Moment hierarchy for the spin-1/2 XXZ model on the square-octagon lattice, J = (1, 0.4), Δ = 2

Spins 1/2 with Pauli matrices X, Y, Z sit on the infinite square-octagon lattice (4.8²). Its 2D cell has four sites (A1 to A4), and A4(0,−1) is A4 shifted by (0,−1) cells. Each cell's six bonds form two symmetry classes:
class 1, J₁ = 1: A1–A2, A1–A3, A2–A4, A3–A4 (making squares)
class 2, J₂ = 0.4: A1–A4(0,−1), A2–A3(1,0) (making dimers)
H = Σ J (XᵢXⱼ + YᵢYⱼ + Δ ZᵢZⱼ) counts each bond once, with Δ = 2. Bound the ground-state energy per site, e.

Bounds and proved ranges are rounded outwards (lower ends down, upper ends up). Gaps and percentages come from the printed numbers.

Let t₁, t₂ be the means of ⟨XX + YY⟩ over each class and z₁, z₂ those of ⟨ZZ⟩ over each class. Then e = t₁ + 0.2 t₂ + 2z₁ + 0.4 z₂. Averaged over spin rotations about z, a bond has ⟨XX⟩ = ⟨YY⟩ = t/2. One bond splits into blocks with ZZ = −1 and 1, with levels −4, 0, 2 in class 1; −1.6, 0, 0.8 in class 2. Term by term, e ≥ −4 − (1/2) × 1.6 = −4.8000.

Any state bounds e from above. These repeat a unit along the given cell vectors, perhaps with commuting or disjoint gates on top, so that interval arithmetic can evaluate them on the infinite lattice.
optimized unit | repeated by | e ≤
eight unentangled spins | (1,1) (1,−1) | −2.4 + 10⁻⁶
eight spins with 12 commuting gates exp(−iθSᶻSᶻ), one a bond, in local axes | (1,1) (1,−1) | −2.7396
one 16-site cluster | (2,0) (0,2) | −2.8023
one 16-site cluster joined by two 4-site gates | (2,0) (0,2) | −2.8102

The matrix ⟨P†Q⟩ over any list of operators is positive semidefinite in every state. A ground state averaged over symmetries keeps its energy, so entries can be equated under translations and 8 point operations, and many vanish or coincide by spin symmetries and time reversal. Optimizing over the remaining entries, or moments, is a semidefinite program, whose dual certificate is verified in interval arithmetic. The list is centred on A1, with 1 included, and reach is the sum of an operator's sites' distances from the centre, in bonds. For example, with A1, A2, A4(0,−1), A3 as sites 0 to 3, the matrix's real part includes
P \ Q | X₀ | X₁ | X₂ | iZ₀Y₂ | iZ₀Y₃
X₀ | 1 | (1/2)t₁ | (1/2)t₂ | (1/2)t₂ | (1/2)t₁
X₁ | (1/2)t₁ | 1 | ⟨X₁X₂⟩ | 0 | 0
X₂ | (1/2)t₂ | ⟨X₁X₂⟩ | 1 | −z₂ | 0
iZ₀Y₂ | (1/2)t₂ | 0 | −z₂ | 1 | ⟨X₁X₂⟩
iZ₀Y₃ | (1/2)t₁ | 0 | 0 | ⟨X₁X₂⟩ | 1

rung | operators added (how many) | moments | e ≥ | relative gap to −2.8102 | uncertified t₁, t₂, z₁, z₂ | seconds
1 | X, Y, Z to reach 1 (12); H's own bond strings to reach 1 (9) | 8 | −3.0410 | 8.2% | −1.03, −0.40, −0.83, −0.68 | <0.1
2 | X, Y, Z to reach 5 (123); H's own bond strings to reach 5 (54) | 241 | −3.0410 | 8.2% | −1.03, −0.40, −0.83, −0.68 | <0.1
3 | other Pauli strings on bonds to reach 5 (108) | 394 | −2.8748 | 2.3% | −0.89, −0.25, −0.85, −0.59 | 0.2
4 | products of spins two steps apart to reach 2 (72) | 729 | −2.8641 | 1.9% | −0.89, −0.22, −0.85, −0.58 | 0.3
5 | three-spin products to reach 3 (243) | 1377 | −2.8449 | 1.2% | −0.90, −0.19, −0.84, −0.57 | 1
6 | X, Y, Z to reach 8 (291); H's own bond strings to reach 9 (153); other Pauli strings on bonds to reach 11 (432); products of spins two steps apart to reach 6 (360); three-spin products to reach 5 (351) | 6737 | −2.8343 | 0.86% | −0.89, −0.18, −0.84, −0.55 | 52
Three-spin products live on connected triples.

Starting from rung 5's −2.8449, each group of operators is either dropped or extended by one shell, and the extensions' gains were used to choose rung 6:
operators | e ≥ if dropped | next reach (how many) | moments | e ≥ if extended
X, Y, Z | −2.8559 | 6 (171) | 1735 | −2.8436
H's own bond strings | −2.8452 | 7 (99) | 1617 | −2.8437
other Pauli strings on bonds | −2.8593 | 7 (198) | 1662 | −2.8417
products of spins two steps apart | −2.8457 | 4 (180) | 1981 | −2.8423
three-spin products | −2.8641 | 4 (270) | 1491 | −2.8436
Dropping three-spin products costs most, 0.0192 or 55% of that rung's gap. Of the extensions that were run, that of other Pauli strings on bonds gains most, 0.0032 or 9.2% of that rung's gap. Adding products of spins two steps apart gained 0.0107 at first, but only 0.0008 of that is lost by dropping them now.

Rung 6 raises the −4.8000 found by hand to −2.8343, with a separate certificate that isn't printed. So −2.8343 ≤ e ≤ −2.8102, which is 0.4102 to 0.4343 below the unentangled state's −2.4. Quantum Monte Carlo on 1024 sites at temperature 1/10 gives an uncertified −2.8130 ± 0.0004, 88% of the way from the lower bound to the upper. Minimizing and maximizing a mean under rung 5 and e ≤ −2.8102 bounds it too.
symmetry-averaged mean | rung 6, uncertified | best trial state | proved range
t₁ | −0.891 | −0.849 | −1.137 to −0.638
t₂ | −0.176 | −0.148 | −0.454 to 0.066
z₁ | −0.844 | −0.851 | not run
z₂ | −0.553 | −0.573 | −0.795 to −0.242
XX on A1–A4 (2 steps) | 0.148 | not run | 0.077 to 0.238
XX on A1–A2(−1,0) (2 steps) | 0.029 | not run | −0.029 to 0.104
XX on A1–A1(1,0) (3 steps) | −0.019 | not run | −0.139 to 0.096
XX on A1–A1(0,1) (3 steps) | −0.022 | not run | not run
XX on A1–A4(1,−1) (4 steps) | 0.010 | not run | not run

At other values of Δ, rung 5 and a state with commuting gates, its repeating unit and angles chosen afresh for each row, give these bounds, beside the rung's uncertified means:
Δ | e ≥ | e ≤ | relative gap | t₁ | t₂ | z₁ | z₂ | XX on A1–A4
0.5 | −1.7216 | −1.5453 | 11% | −1.36 | −0.40 | −0.55 | −0.08 | 0.42
1 | −2.0322 | −1.7505 | 16% | −1.30 | −0.26 | −0.65 | −0.13 | 0.33
1.5 | −2.4014 | −2.2239 | 8.0% | −1.14 | −0.22 | −0.75 | −0.30 | 0.24
2.5 | −3.3467 | −3.2812 | 2.0% | −0.71 | −0.16 | −0.90 | −0.73 | 0.10
3 | −3.8820 | −3.8391 | 1.1% | −0.57 | −0.14 | −0.93 | −0.82 | 0.07
4 | −5.0039 | −4.9832 | 0.42% | −0.41 | −0.10 | −0.96 | −0.91 | 0.04